The ground-state spin of Mn₁₀ as a trivalent cage of 3 triangles, 3 pentagons and 1 hexagon

All 10 sites are Mn³⁺ (s = 2). H = Σ J Sᵢ·Sⱼ over 15 bonds (model values, cm⁻¹):
J = 20 on 1–2, 1–6, 1–7, 2–3, 2–4, 3–4, 3–10, 4–5, 5–6, 5–9, 6–7, 7–8, 8–9, 8–10, 9–10
Without diagonalizing, which total spin from 0 to 20 has the least energy E(S)? M is the total Sᶻ.

Bounds are rounded outwards (lower ones down, upper ones up). Differences and the percentage come from the printed bounds.

Lieb–Mattis fails on the loop 1–6–7–1, with its 3 antiferromagnetic bonds. A best collinear state turns 2, 5, 7, 10 down and frustrates 1–6, 3–4, 8–9, for an energy −1200 + 2×240 = −720 and |M| = 4.

S(A) sums the spins on the sites A, and a ⊗ b → c gives the sizes of two spins and of their sum. In a coupled state Sᵢ acts as gᵢS(A) (projection theorem), with g = 1 at first. Joining A to B adds the energy K times the product S(A)·S(B), where K = Σ J gᵢgⱼ over the bonds between them:
  Align S(1,3,8) to 6: g = 1/3.
  Align S(2,7,10) to 6: g = 1/3.
  Align S(4,6,9) to 6: g = 1/3.
  S(1,3,8) with S(2,7,10), 6 ⊗ 6 → 3: product (12 − 42 − 42)/2 = −36, K = 6×20×(1/3)×(1/3) = 40/3, energy −480; g scales by 1/2 and 1/2.
  S(1,2,3,7,8,10) with S(4,6,9), 3 ⊗ 6 → 3: product (12 − 12 − 42)/2 = −21, K = 6×20×(1/6)×(1/3) = 20/3, energy −140; g scales by (12 − 21)/12 = −3/4 and 7/4.
  S(1,2,3,4,6…10) with S₅, 3 ⊗ 2 → 1: product (2 − 12 − 6)/2 = −8, K = 3×20×(7/12) = 35, energy −280.
So min E ≤ −480 − 140 − 280 = −900, with S = 1. A matrix-product state certifies E(1) ≤ −941.43. Any sector with a lower bound above that is out.

Split H − 99M into solvable pieces, whose minima add up to a lower bound. M′ is a piece's own M:
  20 S₁·S₂ − 39M′ is least at 2 ⊗ 2 → 1: 20×(−5) − 39×1 = −139; likewise S₃·S₁₀ and S₇·S₈
  13.5 S₄·S₅ − 27M′ is least at 2 ⊗ 2 → 1: 13.5×(−5) − 27×1 = −94.5; likewise S₅·S₆ and S₅·S₉
  2 S₅·S(4,6) − 6M′ is least at 2 ⊗ 4 → 2: 2×(−10) − 6×2 = −32; likewise S₅·S(4,9) and S₅·S(6,9)
  2.5 S₅·S(4,6,9) is least at 2 ⊗ 6 → 4: 2.5×(−14) = −35
  10 S(1,6,7)² − 60M′ is least at spin 2: 10×6 − 60×2 = −60; likewise S(2,3,4)² and S(8,9,10)²
Bonds in several pieces get their full J: 13.5 + 2.5 + 2×2 = 20 on 4–5 (and bonds equivalent by symmetry). The pieces' fields total 60 + 39 = 99 on 1, 2, 3, 7, 8, 10; 60 + 27 + 2×6 = 99 on 4, 6, 9; 3×27 + 3×6 = 99 on 5. Subtract the squares' s(s+1) terms, 540. The sum is −3×139 − 3×94.5 − 3×32 − 35 − 3×60 − 540 = −1551.5, so at M = S, E(S) ≥ −1551.5 + 99S. That reaches −941.43 at S ≈ 6.16, and excludes S ≥ 7.

A moment bound minimizes ⟨H⟩ requiring only ⟨O†O⟩ ≥ 0 for spin polynomials O of a given degree (at degree 3, scalars and vectors on connected sites), and that S² acts as S(S+1) in the moments used. Optimality adds two facts about a sector's lowest state: ⟨[H, Sᵢ·Sⱼ×Sₖ]⟩ = 0, and ⟨[O, [H, O]]⟩ ≥ 0 for O = Σ c Sᵢ·Sⱼ. Certified bounds on E(S) (costs are for S = 1), with a dash where one wasn't run:
S | multiplets | degree 1 (10 moments, <0.1 s) ≥ | degree 2 (200, <0.1 s) ≥ | + optimality (200, 0.3 s) ≥ | + degree 3 (891, 1 s) ≥ | trial ≤
0 | 19,845 | −1160.01 | −959.43 | −956.33 | −944.96 | −938.33
1 | 56,925 | −1169.77 | −961.04 | −957.75 | −947.29 | −941.43
2 | 86,725 | −1160.01 | −950.00 | −946.93 | −937.50 | −931.56
3 | 106,050 | −1136.57 | −926.24 | – | – | –
4 | 113,706 | −1099.70 | −889.16 | – | – | –
5 | 110,529 | −1050.01 | −839.28 | – | – | –
6 | 98,945 | −990.01 | −777.69 | – | – | –
The spins not listed are already excluded.

Degree 1 removes none; degree 2 removes S = 3 to 6; optimality removes none; degree 3 removes S = 2. E(1) is enclosed to 5.86 cm⁻¹ (0.62% of 941.43). The bounds don't decide between S = 0 and 1. The trial energy for S = 0 is 3.1 cm⁻¹ above that for 1, and E(0) is enclosed to 6.63. The collinear 4 is ruled out.

Uncertified mean ⟨Sᶻᵢ⟩ at M = S = 1 in the last relaxation (trial state in brackets): −0.22 (−0.22) on {1,2,3,7,8,10}, 1.10 (1.11) on {4,6,9}, −0.99 (−1.00) on {5}. Over all sites they add up to M, apart from rounding.